Lehmann's bounds on three ¹Σ⁺ levels of two electrons on charges 3/2 and 3/4 at R = 1 bohr

Two electrons move in the continuum around fixed point charges: X(1) and X(2) are a distance R apart, where R = 1. In atomic units Ĥ = h₁ + h₂ + 1/r₁₂, with h = −∇²/2 − (3/2)/r_X(1) − (3/4)/r_X(2). Energies omit the Coulomb energy among the centres, (9/8)/1 = 1.125. The point group is C∞v, of whose rotations about the z axis only multiples of 45° are used to sort the states. In the sector ¹Σ⁺ (totally symmetric), the levels are E₀ ≤ E₁ ≤ …, with each multiplet counted once. Enclose the lowest few together.

Energy bounds are rounded outwards (lower ones and ρ down, upper ones up), and certified gaps are rounded up. Heights above E₀ and their percentages come from the printed bounds.

The states of h below −0.131 are counted by the eigenvalues above 1 of its Birman–Schwinger kernel. Expanding that in 1300 Sturmians, with a bound on the rest, shows that eigenvalue number 31 is at most 0.902, so there are only 30: 10×σ + 6×π + 3×δ + φ. Gaussian orbitals |i⟩ approximate those, and 5×σ + 3×π + δ more allow for correlation. Bounds on their residuals prove h ≥ Σ eᵢ|i⟩⟨i| − 0.131(1 − P), where P projects on all 43. These are the main ones used below, with their radius about the centre of charge, their mean inverse distance from each kind of centre (which shows where they sit) and their e:

orbital | √⟨r²⟩ | ⟨1/r_X(1)⟩ | ⟨1/r_X(2)⟩ | e
1σ | 1.02 | 1.58 | 1.09 | −1.8572
2σ | 2.17 | 0.66 | 0.75 | −0.7154
3σ | 3.37 | 0.46 | 0.39 | −0.5373
4σ | 5.6 | 0.27 | 0.30 | −0.3027
5σ | 4.9 | 0.26 | 0.26 | −0.2856
6σ | 7.1 | 0.22 | 0.20 | −0.2518
7σ | 10 | 0.15 | 0.16 | −0.1669

Without repulsion a configuration has its bare energy, the sum of its e. A state with an electron outside P is only known to lie above −1.8572 − 0.131 = −1.9882, a ceiling on every bound from these orbitals. Bazley's projection restores part of the repulsion: by Cauchy–Schwarz, 1/r₁₂ is at least the operator that is (Q r₁₂ Q)⁻¹ on a set Q of configurations and 0 elsewhere, so that replacement lowers every level.

Alone in Q, a configuration is lifted by 1/⟨r₁₂⟩, which is less than its true ⟨1/r₁₂⟩, while the others stay at their bare energies. The lowest few are:

sector | configuration | bare | ⟨r₁₂⟩ | bare + 1/⟨r₁₂⟩ | ⟨1/r₁₂⟩
¹Σ⁺ | (1σ)² | −1.8572 − 1.8572 = −3.7144 | 1.298 | −2.94 | 1.03
¹Σ⁺ | 1σ 2σ | −1.8572 − 0.7154 = −2.5726 | 2.032 | −2.08 | 0.685
¹Σ⁺ | 1σ 3σ | −1.8572 − 0.5373 = −2.3945 | 3.221 | −2.08 | 0.435
¹Σ⁺ | 1σ 4σ | −1.8572 − 0.3027 = −2.1599 | 5.260 | −1.97 | 0.273
¹Σ⁺ | 1σ 5σ | −1.8572 − 0.2856 = −2.1428 | 4.671 | −1.93 | 0.258
¹Σ⁺ | 1σ 6σ | −1.8572 − 0.2518 = −2.1090 | 6.729 | −1.96 | 0.209
¹Σ⁺ | 1σ 7σ | −1.8572 − 0.1669 = −2.0241 | 9.765 | −1.92 | 0.149

That projection supplies a ρ ≤ Eₙ. Take the lowest n Ritz functions ψ of K correlated Gaussians, with upper bounds λ and residuals r = (Ĥ − λ)ψ. If their matrix of (Ĥ − x)(Ĥ − ρ) has k negative eigenvalues, then at least k levels lie between x and ρ, so Eₙ₋ₖ > x. That is Lehmann's bound. Even with half its kinetic energy, h is certified to stay above −3.1. So with T the electrons' kinetic energy and any s > 0, Ĥ + c ≥ (T + s)/2 for c = 6.2 + s/2. Dividing the product by Ĥ + c gives a weighted bound, in which (ρ + c)μ takes the place of ‖r‖² when x is near λ, for a certified μ ≥ 2⟨r|(T + s)⁻¹|r⟩. For comparison, "one by one" estimates the gap from applying that to single functions from the top down, each taking as its ρ the better of the result for the level above and Bazley's bound on it.

¹Σ⁺ has 15·16/2 (σ⊗σ) + 9·10/2 (π⊗π) + 4·5/2 (δ⊗δ) + 1·2/2 (φ⊗φ) = 176 configurations. With Q made from the lowest orbitals:

orbitals | size of Q | E₀ ≥ | E₁ ≥ | E₂ ≥ | E₃ ≥
1 | 1 | −2.9441 | −2.5726 | −2.3945 | −2.1599
2 | 3 | −2.9377 | −2.3945 | −2.1599 | −2.1428
4 | 4 | −2.9341 | −2.3945 | −2.1599 | −2.1428
5 | 7 | −2.9205 | −2.1599 | −2.1428 | −2.1090
7 | 16 | −2.9187 | −2.1090 | −2.0899 | −2.0591
13 | 22 | −2.9174 | −2.1090 | −2.0890 | −2.0587
17 | 52 | −2.9134 | −2.0886 | −2.0647 | −2.0028
30 | 83 | −2.9115 | −2.0882 | −2.0642 | ceiling
36 | 117 | −2.8939 | −2.0852 | −2.0609 | ceiling
43 | 176 | −2.8346 | −2.0720 | −2.0513 | ceiling

Take n = 3, ρ = −1.989, s = 2 and c = 7.2. In brackets is each Ritz value's gap to its weighted lower bound, with both rounded outwards:

K | λ₀ | λ₁ | λ₂ | seconds
12 | −2.785 (2.708) | −2.026 (3.139) | −2.015 (1.011) | 0.6
24 | −2.797 (0.472) | −2.055 (0.862) | −2.0423 (0.6910) | 1.2
48 | −2.802 (0.014) | −2.0646 (0.1809) | −2.0467 (0.1692) | 2.8
96 | −2.8035 (0.0015) | −2.0658 (0.0208) | −2.0475 (0.0187) | 7.7
192 | −2.80366 (0.00013) | −2.0659 (0.0022) | −2.0476 (0.0017) | 25
384 | −2.803670 (0.000013) | −2.06595 (0.00023) | −2.04763 (0.00019) | 100

At K = 384, the certified gaps compare with the estimates from the matrix's diagonal alone:

level | ‖r‖²/(ρ − λ) | unweighted gap | μ(ρ + c)/(ρ − λ) | weighted gap | one by one
E₀ | 0.0324/0.814670 ≈ 0.040 | 0.041 | 1.86×10⁻⁶·5.211/0.814670 ≈ 1.2×10⁻⁵ | 0.000013 | 1.3×10⁻⁵
E₁ | 0.0366/0.07695 ≈ 0.48 | 0.66 | 3.18×10⁻⁶·5.211/0.07695 ≈ 0.00022 | 0.00023 | 0.00090
E₂ | 0.0393/0.05863 ≈ 0.67 | 0.50 | 2.04×10⁻⁶·5.211/0.05863 ≈ 0.00018 | 0.00019 | 0.00018

level | leading configurations (uncertified) | best enclosure | height above E₀
E₀ | (1σ)² 93% | [−2.803683, −2.803670] | —
E₁ | 1σ 2σ 54%, 1σ 4σ 37% | [−2.06618, −2.06595] | [0.737490, 0.737733] (±0.016%)
E₂ | 1σ 3σ 61%, 1σ 6σ 30% | [−2.04782, −2.04763] | [0.755850, 0.756053] (±0.013%)